Resonant atoms and molecules on the square bilayer at filling 2

Each site of the infinite square bilayer (one layer directly above the other) holds any number of atoms a and molecules b, with n = n_a + 2n_b. A site has 4 in-plane bonds and 1 interlayer bond.
H = −Σ_in-plane K_ij − Σ_interlayer K_ij + Σ u_i, with K_ij = a_i†a_j + ½b_i†b_j + h.c. and u = 50n(n − 1) + 100n_b − 25(b†a² + h.c.).
Bound e, the lowest energy per site at mean density ⟨n⟩ = 2.

Bounds and percentage ranges are rounded outwards (lower ends down, upper ends up). Gaps and other percentages come from the printed numbers.

Anderson's bound writes H as a sum of overlapping cluster Hamiltonians h, each at least its lowest level. A chemical potential handles the density: replacing u by v = u − 100n shifts e by −200. Each h conserves N = Σ n, so small N can be diagonalized (levels at or near the minimum are rounded down, to certified floors). For the tail of large N, h is bounded by a sum of one-site floors, since ±K_ij ≤ n_i + n_j, and b†a² + h.c. ≤ 4n_b + ¼n_a(n_a − 1) gives u ≥ −(175/4)n + (175/4)n².
An in-plane bond has h = −K₁₂ + 0.2(v₁ + v₂). For N = 0…4 the lowest levels are 0, −21, −40.211, −44.152, −45.0105. For whole n the floor is 8.75n² − 29.75n ≥ 10n − 44.5 on each end, so h ≥ 10N − 89, which is at least −39 from N = 5 on.
An interlayer bond has the same h as an in-plane bond.
So e ≥ 200 + 2 × (−45.0105) + 1/2 × (−45.0105) ≥ 87.473.

Trial states bound e from above. The best Gutzwiller product of one-site states that was found has n = 2. On-site energy 88.763 and hopping 0 give e ≤ 88.763. Products of clusters of 2 sites, holding all the interlayer bonds, give 88.711. Those of 3 sites, holding 1/6 of the in-plane bonds and 2/3 of the interlayer bonds, give 88.693. A pair gas starts from n = 2 everywhere, each site in its lowest state, with energy 88.7628. Exciting a bond to the normalized first-order correction to its two sites costs Δ = 95.039, with matrix element τ = 3.1595 on in-plane and interlayer bonds. Let ψ be the square root of a distribution that excites disjoint bonds with weight y² each, y = 0.033. As ψ ≥ 0 and no off-diagonal element of H is positive, other hops can be dropped, and a bond that is excited with probability w adds at most w(Δ − 2τ/y). The monomer–dimer recursion gives w ≥ 0.0010784. With 2 and 1/2 bonds per site that adds at most −0.2600, so e ≤ 88.503.

In the table, a cluster's bonds first have equal weights within a class, each with its share of its ends. Then each u, n and bond gets its own weight. The chemical potential is optimized for every entry. Sectors up to the listed N (lower for a row's smaller clusters) are certified one by one, on symmetric states, which hold the lowest level by Perron–Frobenius. A star is all the bonds at one site. Gaps from the reweighted bounds to 88.503 are relative to T = 0.516, the size of the retained hopping energy in the pair gas.
clusters | sites | N ≤ | states in the largest sector | e ≥ (equal) | e ≥ (reweighted) | gap | seconds
bonds | 2, 2 | 18 | 195 | 87.473 | 87.473 | 200% | 0.4
pairs of adjacent bonds of one class + interlayer bonds | 3, 2 | 9 | 228 | 87.801 | 87.917 | 114% | 0.3
4-rings | 4, 4 | 12 | 1722 | 88.087 | 88.093 | 79% | 0.8
stars | 6 | 17 | 76799 | 88.309 | 88.433 | 14% | 42

Once averaged over the lattice's symmetries, a state has the same ⟨n⟩, ⟨u⟩ and ⟨K⟩ throughout each class, and reweighting exploits that. The optimum of the equally weighted stars has these uncertified averages:
part | averages | its best share of the class's u or K
α: 1 site of degree 5 | ⟨n⟩ = 2.00, ⟨u⟩ = 89.54 | 0.87
β: 4 sites of degree 1 | ⟨n⟩ = 2.00, ⟨u⟩ = 88.95 | 0.10
γ: 1 site of degree 1 | ⟨n⟩ = 2.00, ⟨u⟩ = 88.95 | 0.03
4 in-plane bonds α–β | ⟨K⟩ = 0.37 | 1.00
1 interlayer bond α–γ | ⟨K⟩ = 0.37 | 1.00
After reweighting, ⟨u⟩ = 89.17 on sites, ⟨K⟩ = 0.29 on in-plane bonds and ⟨K⟩ = 0.29 on interlayer bonds. Leaving the weights of n or of u unoptimized gives 88.332 or 88.309. With all weights free, also making equivalent sites agree on every P(n) up to n = 5 gives 88.434. At the reweighted optimum (88.433) the 6-site cluster has N = 12. Thus 88.434 ≤ e ≤ 88.503, and the Gutzwiller bound is too high by 50% to 64% of T.

With the hopping scaled by s, using reweighted 4-rings:
s | e ≥ | Gutzwiller e ≤
1/4 | 88.721 | 88.763
1/2 | 88.597 | 88.763
3/4 | 88.389 | 88.763
5/4 | 87.707 | 88.763
3/2 | 87.227 | 88.763
2 | 85.973 | 88.764
As e is concave in s, the true hopping energy at s = 1 is at least (85.973 − 88.503)/1 = −2.53 and at most (88.503 − 88.721)/0.75 < −0.290.